Six protons and seven neutrons in the 0f7/2 shell with pairing and a hexadecapole force: bounds on the lowest I = 11/2, T = 1/2 level

Six protons and seven neutrons occupy one j = 7/2 orbit, a finite basis of 16 states, as in the simplest model of ⁵³Fe on a ⁴⁰Ca core. In MeV,
H = −2 n₀ − 0.37 n₁ + 0.33 n₂ + 0.44 n₃ − 0.11 n₄ − 0.45 n₅ + 0.33 n₆ − 0.07 n₇,
where n_J counts the pairs of angular momentum J = 0, …, 7 (isospin 1 for even J, 0 for odd). The pair energies are those of a hexadecapole–hexadecapole attraction, rounded, with a further 1 MeV of attraction for J = 0. Bound E, the lowest of the two levels with total spin I = 11/2 and isospin T = 1/2.

Bounds are rounded outwards (lower ones down, upper ones up). Gaps and percentages come from the printed numbers.

⟨H⟩ depends only on the mean n_J ≥ 0, so minimizing it under any conditions that every state obeys bounds E from below. There are 13·12/2 = 78 pairs, so E ≥ 78·(−2) = −156. Written as a sum over pairs, T² fixes Y = n₀ + n₂ + n₄ + n₆ at T(T + 1)/2 + 3·13·11/8 = 54. Likewise I² fixes X = 2 n₁ + 6 n₂ + 12 n₃ + 20 n₄ + 30 n₅ + 42 n₆ + 56 n₇ at I(I + 1) + 13·11·j(j + 1) = 143/4 + 9009/4 = 2288. These sum rules give −57.32, at n₀ = 662/21, n₆ = 472/21 and n₇ = 24.

The square of the rank-k multipole operator (k = 2, …, 7) can't be negative. Recoupled into pairs, it is G_k = 13 + 2 Σ R_k(J) n_J ≥ 0, with R_k(J) = −8(−1)^J{7/2 7/2 J; 7/2 7/2 k} (a 6j symbol). The isovector one (k ≥ 1) is G′_k = 39 + 2 (Σ_(J even) − 3 Σ_(J odd)) R_k(J) n_J ≥ 0. The three holes form pairs too. In a channel of w = 2J + 1 (singlet) or 3(2J + 1) (triplet) states, reordering the operators counts h_J = n_J + w(1 − 2·13/16) ≥ 0 of them, so n₀ ≥ 15/8, n₁ ≥ 15/8, n₂ ≥ 75/8, n₃ ≥ 35/8, n₄ ≥ 135/8, n₅ ≥ 55/8, n₆ ≥ 195/8 and n₇ ≥ 75/8. The SO(5) quasi-spin Casimir gives n₀ = [(13 − v)(9 − v)/4 + t(t + 1) − 3/4]/8 at seniority v and reduced isospin t. State counting allows (v, t) = (3, 1/2), so n₀ = 15/8.

Of these 22 inequalities the minimum violates 14. Each step imposes the violated one that raises the bound most. Only the closest runners-up are named, and bounds come from the unrounded minima.
1. Imposing n₀ ≤ 15/8 gives E ≥ −12.61, at n₀ = 15/8, n₄ = 417/8, n₅ = 197/52 and n₇ ≈ 20.21. In its place, G₅ (which was −55) would give −23.14, G₇ (which was −50) would give −24.51 and G′₃ (which was −78) would give −32.16.
2. Imposing n₂ ≥ 75/8 gives E ≥ −6.39, at n₀ = 15/8, n₂ = 75/8, n₄ ≈ 41.26, n₆ = 131/88 and n₇ = 24. In its place, n₃ ≥ 35/8 would give −7.06, G′₅ (which was −21) would give −8.09 and G₅ (which was −34) would give −8.42.
3. Imposing n₃ ≥ 35/8 gives E ≥ −0.31, at n₀ = 15/8, n₂ = 75/8, n₃ = 35/8, n₄ ≈ 32.51, n₆ = 901/88 and n₇ = 157/8. In its place, n₆ ≥ 195/8 would give −3.68.
4. Imposing n₆ ≥ 195/8 gives E ≥ 1.37, at n₀ = 15/8, n₂ = 75/8, n₃ = 35/8, n₄ = 147/8, n₅ = 311/26, n₆ = 195/8 and n₇ ≈ 7.66. In its place, G′₁ (which was −72) would give 1.22.
5. Imposing n₁ ≥ 15/8 gives E ≥ 2.28, at n₀ = 15/8, n₁ = 15/8, n₂ = 75/8, n₃ = 35/8, n₄ = 147/8, n₅ ≈ 8.07, n₆ = 195/8 and n₇ ≈ 9.68. In its place, G₂ (which was −8.0) would give 2.18.
Now all 22 hold. The linear program's multipliers give a certificate, in which no term after the first is negative in this sector. Using Σ n_J = 78,
H = 2381/1040 + (2077/1300) (15/8 − n₀) + (419/650) h₂ + (1499/1300) h₃ + (77/650) h₆ + (159/325) h₁ + (158/325) (Y − 54) + (19/1300) (X − 2288) ≥ 2381/1040.
Leaving out one group at a time, the linear program falls to 0.02 without seniority and to 0.33 without the hole pairs, and can spare the G′_k, the even-rank G_k or the odd-rank G_k.

Trial states in this sector bound E from above. One of greatest G₂, with n_J ≈ 1.88, 1.88, 10.28, 4.72, 17.41, 7.04, 24.43, 10.36, gives E ≤ 3.29. The best I = 11/2, T = 1/2 vector in 9 determinants (20 ms), with n_J ≈ 1.88, 1.88, 9.65, 4.56, 17.41, 8.19, 25.06, 9.38, gives E ≤ 2.77. The best vector's excess of 0.49 MeV over 2.28 comes from the certificate's terms (multiplier times value in the unrounded state), led by (1499/1300)·0.186 for h₃ (44%), (419/650)·0.276 for h₂ (36%) and (77/650)·0.689 for h₆ (17%). The other 3% is rounding.

For O of the form a†a†a† (T1) or a†a†a (T2), the three-body terms of O†O + OO† ≥ 0 cancel, which leaves 37 matrix conditions on the n_J, of size ≤ 8. Step 5 satisfies them all, so they gain nothing.
conditions | E ≥ | gap | time
sum rules | −57.32 | 2463% | <1 ms
linear program | 2.28 | 20% | 2 ms
+ T1 | 2.28 | 20% | 20 ms
+ T2 | 2.28 | 20% | 40 ms
Gaps to the upper bound are shares of the 2.44 MeV spread of the pair energies. So 2.28 ≤ E ≤ 2.77 MeV.

Adding ⟨H⟩ ≤ 2.77 and extremizing each n_J encloses its mean in the true lowest state.
J | linear program | + T1, T2
0 | 1.87 to 1.88 | 1.87 to 1.88
1 | 1.87 to 2.71 | 1.87 to 2.71
2 | 9.37 to 10.13 | 9.37 to 10.13
3 | 4.37 to 4.80 | 4.37 to 4.80
4 | 17.01 to 18.38 | 17.01 to 18.38
5 | 6.87 to 8.38 | 6.87 to 8.38
6 | 24.37 to 25.61 | 24.37 to 25.56
7 | 9.37 to 10.41 | 9.37 to 10.41